16 strictly correlated electrons in a power-law dot with a dome-shaped core

In the continuous plane, 16 electrons have a density ρ that is the sum of a part ∝ (1 − r²/4)³ for r < 2, holding 2, and a part ∝ (1 + r²/16)⁻⁵, holding 14. Pairs at distance d repel with w = 1/√(d² + 0.25). V is the least mean repulsion of any plan, a joint distribution of the 16 positions with density ρ.

Bounds on V are rounded outwards (lower ones down, upper ones up), and percentages come from the printed numbers unless stated otherwise.

A first bound uses only ∫r²ρ = 2·0.8 + 14·(16/3) = 1144/15. As Σ_{i<j} d² = 16Σ|r_i|² − |Σr_i|², the mean d² of the 120 pairs is at most (2/15)·(1144/15) ≈ 10.2, and since w is falling and convex in d², V is at least 120 times w at that d²: V ≥ 37.1.

Upper bounds. The mean number N(r) within r is 1, 2, … at r = 0.436, 0.632, 0.794, 0.944, 1.09, 1.24, 1.39, 1.56, 1.74, 1.94, 2.17, 2.43, 2.74, 3.17, 3.87. Cut ρ into 1600 thin annuli of equal weight, deal them into 100 equally likely configurations, optimize each one's angles and rotate it at random. Placing electrons at N(r) = t, 1 + t, 2 + t, … for 0 < t < 1 gives V ≤ 54.635, the zigzag t, 2 − t, 2 + t, 4 − t, 4 + t, … gives 54.583, and annealing the deal gives 54.553 (7 s).

Lower bounds. Suppose w ≥ g = u(r) + u(r′) + Σ_{l≤L} K_l(r, r′) cos lθ at all radii and mutual angles θ, where each kernel K_l is positive semidefinite. Summed over all pairs and self-pairs, its term is a sum of squared multipole moments, which average at least those of ρ (zero for l > 0). So V ≥ 15∫ρu + ½∬ρρK₀ − ½Σ∫ρK_l(r, r). A semidefinite program finds g in 20 radial splines, and interval arithmetic checks it everywhere, lowering it slightly where needed. Gaps to the best plan are relative to its repulsion:
L | unknowns | V ≥ | gap | time | g at r = r′ = 1.6
0 | 210 | 39.911 | 27% | 4 s | 0.309
1 | 420 | 49.755 | 8.8% | 9 s | 0.430 + 0.177 cos θ
2 | 630 | 52.907 | 3.0% | 9 s | 0.494 + 0.262 cos θ + 0.076 cos 2θ
3 | 840 | 54.014 | 0.99% | 12 s | 0.533 + 0.319 cos θ + 0.121 cos 2θ + 0.036 cos 3θ
4 | 1050 | 54.389 | 0.30% | 15 s | 0.556 + 0.354 cos θ + 0.147 cos 2θ + 0.057 cos 3θ + 0.017 cos 4θ
6 | 1470 | 54.513 | 0.073% | 24 s | 0.575 + 0.384 cos θ + 0.172 cos 2θ + 0.077 cos 3θ + 0.031 cos 4θ + 0.011 cos 5θ + 0.002 cos 6θ
8 | 1890 | 54.514 | 0.071% | 31 s | 0.575 + 0.384 cos θ + 0.172 cos 2θ + 0.077 cos 3θ + 0.031 cos 4θ + 0.011 cos 5θ + 0.002 cos 6θ
Terms of g under 0.0005 in size are left out.

So 54.514 ≤ V ≤ 54.553. What follows is uncertified. In the best plan, multipole fluctuations account for 5% of the unrounded gap (l = 0), 9% (l = 1), 6% (l = 2), 5% (l = 3), 6% (l = 4) and 2% (l = 5). The rest is any other l, w − g on the plan's pairs, and discretization.

The bound's derivative approximates the Kantorovich potential v = δV/δρ; a trap −v would balance the repulsion. The last three columns are averages over the best plan, for an electron at r and for the count within r:
r | N(r) | ρ | v − v(5.5) | outward force | distance to nearest neighbour | count's variance
0.19 | 0.20 | 1.7 | 7.60 | 0.66 | 0.77 | 0.2
0.33 | 0.58 | 1.7 | 7.48 | 1.1 | 0.73 | 0.2
0.67 | 2.22 | 1.4 | 6.98 | 1.9 | 0.80 | 0.5
0.93 | 3.90 | 1.2 | 6.44 | 2.3 | 0.87 | 0.4
1.2 | 5.75 | 0.89 | 5.80 | 2.5 | 0.93 | 0.3
1.4 | 7.05 | 0.71 | 5.30 | 2.5 | 0.97 | 0.3
1.7 | 8.78 | 0.50 | 4.57 | 2.4 | 1.1 | 0.5
2 | 10.27 | 0.37 | 3.88 | 2.2 | 1.3 | 0.4
2.5 | 12.26 | 0.21 | 2.89 | 1.8 | 1.6 | 0.5
3 | 13.65 | 0.12 | 2.11 | 1.4 | 1.9 | 0.4
4.4 | 15.41 | 0.021 | 0.665 | 0.75 | 2.8 | 0.3
5.5 | 15.80 | 0.0055 | 0 | 0.49 | 3.7 | 0.2

How closely the rounded series for g follow w at r = r′ = 1.6 (rounded and not yet lowered, they can slightly exceed it):
θ | w | L = 1 | L = 2 | L = 4 | L = 8
15° | 1.535 | 0.601 | 0.813 | 1.074 | 1.168
30° | 1.034 | 0.583 | 0.759 | 0.928 | 0.967
45° | 0.756 | 0.555 | 0.679 | 0.749 | 0.753
60° | 0.597 | 0.519 | 0.587 | 0.594 | 0.596
75° | 0.497 | 0.476 | 0.496 | 0.489 | 0.497
90° | 0.432 | 0.430 | 0.418 | 0.426 | 0.432
105° | 0.386 | 0.384 | 0.360 | 0.386 | 0.386
120° | 0.355 | 0.342 | 0.325 | 0.354 | 0.355
150° | 0.319 | 0.277 | 0.305 | 0.314 | 0.320
180° | 0.309 | 0.253 | 0.308 | 0.309 | 0.308

Each program's dual is a relaxed pair distribution. In any plan 16 + 2⟨Σ_{i<j} cos lθ⟩ is a mean square, but these distributions need to keep it nonnegative only for l ≤ L:
l | L = 1 | L = 2 | L = 4 | L = 8 | plan
1 | 0.1 | 0.2 | 0.1 | 0.2 | 0.2
2 | −215 | 0.3 | 1.0 | 0.6 | 0.5
3 | 59 | −200 | 2.5 | 4 | 4
4 | 228 | 75 | 3 | 1.7 | 1.6
5 | −50 | 31 | −126 | 10 | 14
6 | −168 | 187 | 99 | 11 | 7